SU(3) fermions at fillings 2/5, 2/3 and 3/2 of the lowest Landau level, with dipolar repulsion

Fermions with three degenerate flavours on the infinite plane are confined to the lowest Landau level, with ν particles per flux quantum. Lengths are in magnetic lengths. Parallel dipoles stand side by side in a frozen Gaussian transverse state with oscillator length 0.2. The net contact term is tuned to zero, and the rest falls as 1/r³. The pair potential is v(r) = (4/√π) ∫₀^∞ s² exp(−s²r²) ds/(1 + 0.08s²)^(3/2). We bound ε, the least interaction energy per particle less the uniform mean field, over all flavour states, in this projected model.

Bounds are rounded outwards: lower ones and their terms down, and upper ones (the trial states' energies) up. Gaps and percentages come from the printed numbers.

The guiding centres Rⱼ have a structure factor s = ⟨|Σⱼ exp(ik·Rⱼ)|²⟩/N ≥ 0, averaged over angles and without the mean density's peak. Write x = k² and [f] = ∫s f exp(−x/2) dx. A particle has on average aₘ = 2ν − 2(−1)ᵐ + [Lₘ] ≥ 0 partners of relative angular momentum m, with Laguerre's Lₘ(x). Swapping a pair's flavours gives −(−1)ᵐ, so the SU(3) generators' structure factor, also nonnegative, has moments [Lₘ]′ = 16/3 − (4/3)aₘ for even m and −16/3 + (2/3)aₘ for odd m. With U = v̂/(4π), ε = ε₀ + [U]/2, where ε₀ = −½∫U exp(−x/2) dx = −1.496999, rounded down. Since s ≥ 0, any W ≤ U has [W] ≤ [U], and any Y ≥ 0 has [Y] ≥ 0. A certificate is a W whose moment the constraints bound from below. Interval arithmetic proves each inequality for all x > 0.

ν = 2/5.
W = 1.48L₀ + 0.08L₁ = 1.56 − 0.08x ≤ U

x | 0.5 | 1 | 2 | 3.3 | 7 | 10 | 15
U | 1.678 | 1.565 | 1.423 | 1.300 | 1.087 | 0.977 | 0.848
W | 1.520 | 1.480 | 1.400 | 1.296 | 1.000 | 0.760 | 0.360

So [W] = 2.8 − 3.12ν + 1.48a₀ + 0.08a₁, and ε ≥ −1.4970 + 0.7760 = −0.7210.

ν = 2/3.
W = 1.38L₀ + 0.05L₁ = 1.43 − 0.05x ≤ U

x | 0.5 | 1 | 2 | 4 | 6 | 10 | 15
U | 1.678 | 1.565 | 1.423 | 1.248 | 1.133 | 0.977 | 0.848
W | 1.405 | 1.380 | 1.330 | 1.230 | 1.130 | 0.930 | 0.680

So [W] = 2.66 − 2.86ν + 1.38a₀ + 0.05a₁, and ε ≥ −1.4970 + 0.3766 = −1.1204.

ν = 3/2. No short certificate was found that gains much.

Upper bounds come from Hartree–Fock states with full flavours and one partly filled. Uniform occupation f of a flavour gives its particles fε₀.

State | ν = 2/5 | ν = 2/3 | ν = 3/2
uniform occupation | −0.598 | −0.997 | −1.247
stripes | −0.658 (period 3.8) | −1.028 (period 3.9) | −1.264 (period 3.8)
triangular Wigner crystal | −0.672 | −1.037 (of holes) | −1.267
triangular crystal of 2-particle bubbles | −0.642 | −1.015 (of holes) | −1.262

Optimized lower bounds follow, first from the pair constraints up to a given m, and last with one group of them left out.

Constraints | ν = 2/5 | ν = 2/3 | ν = 3/2 | Time
s ≥ 0 alone | −1.497 | −1.497 | −1.497 | –
m ≤ 1 | −0.719 | −1.120 | −1.497 | 0.03 s
m ≤ 3 | −0.714 | −1.120 | −1.497 | 0.03 s
m ≤ 5 | −0.714 | −1.119 | −1.497 | 0.05 s
m ≤ 7 | −0.714 | −1.119 | −1.497 | 0.06 s
m ≤ 11 | −0.714 | −1.119 | −1.497 | 0.09 s
m ≤ 15 | −0.714 | −1.119 | −1.497 | 0.1 s
m ≤ 19 | −0.714 | −1.119 | −1.497 | 0.2 s
m ≤ 18 without aₘ ≥ 0 | −1.497 | −1.497 | −1.497 | –
m ≤ 19 without the flavour channel | −0.714 | −1.119 | −1.497 | –

With gaps relative to the best trial energy:
At ν = 2/5, −0.714 ≤ ε ≤ −0.672 (6.3%); at maximal polarization, the pair constraints of the one partly filled flavour give ε ≥ −0.712.
At ν = 2/3, −1.119 ≤ ε ≤ −1.037 (7.9%); at maximal polarization, the pair constraints of the one partly filled flavour give ε ≥ −1.050.
At ν = 3/2, −1.497 ≤ ε ≤ −1.267 (18%); at maximal polarization, the pair constraints of the one partly filled flavour give ε ≥ −1.287.

The first amplitudes at the relaxations' optima are uncertified, and 0 means under 0.0005. They're left out for ν = 3/2.

m | 0 | 1 | 2 | 3 | 4 | 5 | 6 | 7
pseudopotential Vₘ | 1.62 | 0.158 | 0.0520 | 0.0269 | 0.0170 | 0.0120 | 0.00900 | 0.00708
ν = 2/5: aₘ with pair constraints | 0 | 0 | 0 | 0.19 | 5.44 | 0.31 | 0 | 0
in the best trial state | 0 | 0.58 | 0 | 2.01 | 0 | 2.11 | 0 | 1.28
ν = 2/3: aₘ with pair constraints | 0 | 0 | 4.59 | 1.18 | 0 | 0 | 0 | 3.37
in the best trial state | 0 | 2.14 | 0 | 2.70 | 0 | 3.04 | 0 | 2.76